Frustrating spins 1/2 on a 9-site fragment of the body-centred cubic lattice

All 9 sites have spin s = 1/2. H = Σ J Sᵢ·Sⱼ over 12 bonds:
J = 1 on 1–3, 2–4, 3–5
J = −1 on 3–4, 5–7, 5–8, 6–7, 7–9
J = x on 1–2, 2–5, 6–8, 8–9
As x rises from 0, bound the first point x* at which the ground state's total spin changes.

Bounds are rounded outwards (lower ones down, upper ones up), and the intercepts and slopes of the states' lines are rounded up. Percentages come from the printed bounds.

Write H = A + xB. For x ≤ 0, Lieb–Mattis applies to the sublattices {1,2,5…9} and {3,4}, of spins 7×1/2 = 7/2 and 2×1/2 = 1, so S = 5/2. Let E be the lowest energy with S = 5/2, and F that of the other 4 sectors. Certified diagonalization (<0.1 s) gives, at x = 0:
S | multiplets | energy ≥ | slope ⟨B⟩ ≤
1/2 | 42 | −2.310 | −0.582
3/2 | 48 | −2.517 | −0.454
5/2 | 27 | −2.741 | 0.706
7/2 | 8 | −1.762 | 0.974
9/2 | 1 | −0.501 | 1.001

Split B into solvable pieces, with S(…) summing spins:
  S₂·S(1,5) ≥ −(1/2)×(1 + 1) = −1
  S₈·S(6,9) ≥ −(1/2)×(1 + 1) = −1
So B ≥ −1 − 1 = −2. By Weyl, F ≥ −2.517 − 2x while E's state at x = 0 gives E ≤ −2.74 + 0.706x, so x* ≥ 0.223/2.706 ≥ 0.0824.

E and F are concave, so they lie above their chords and below their states' lines ⟨A⟩ + x⟨B⟩. The spin holds while one of E's lines is under F's chords, and has changed once one of F's lines is under E's chords. A coarse scan first finds the spin changed at x = 0.5, so start there.
x = 0.5: E ≥ −2.478 with line −2.613 + 0.272x, and F ≥ −2.923 (S = 3/2) with line −2.34 − 1.164x.
  −2.74 + 0.706x minus F's chord is −0.223 at 0 and 0.536 at 0.5, so x* ≥ 0.5×0.223/0.759 ≥ 0.146.
  S = 3/2's line from x = 0, −2.516 − 0.454x, minus E's chord is 0.225 at 0 and −0.265 at 0.5, so x* ≤ 0.5×0.225/0.49 ≤ 0.230.
x = 0.2: E ≥ −2.611 with line −2.727 + 0.586x, and F ≥ −2.639 (S = 3/2) with line −2.489 − 0.746x.
  −2.727 + 0.586x minus F's chord is −0.21 at 0 and 0.0292 at 0.2, so x* ≥ 0.2×0.21/0.2392 ≥ 0.1755.
  −2.489 − 0.746x minus E's chord is 0.252 at 0 and −0.0272 at 0.2, so x* ≤ 0.2×0.252/0.2792 ≤ 0.1806.
x = 0.178: E ≥ −2.6236 with line −2.7305 + 0.6014x, and F ≥ −2.6229 (S = 3/2) with line −2.4948 − 0.7191x.
  [0, 0.178] is safe: at worst, at 0.178, −2.6234 < −2.6229.
  −2.7305 + 0.6014x minus F's chord is −0.0005508 at 0.178 and 0.02878 at 0.2, so x* ≥ 0.178 + 0.022×0.0005508/0.0293308 ≥ 0.1784.
  −2.4948 − 0.7191x minus E's chord is 0.0008002 at 0.178 and −0.02762 at 0.2, so x* ≤ 0.178 + 0.022×0.0008002/0.0284202 ≤ 0.1787.

So 0.1784 ≤ x* ≤ 0.1787. The width is 0.17% of the lower end, and Weyl's bound reached 46% of that end. To first order in x, S = 3/2 would cross at (−2.517 + 2.741)/(0.706 + 0.454) ≈ 0.193. Classical spins start to cant near 0.200. Further diagonalization finds a ground state with S = 3/2 at x = 0.179, 0.5, 1, 1.5 and 2; S = 1/2 at x = 3, 5 and 10.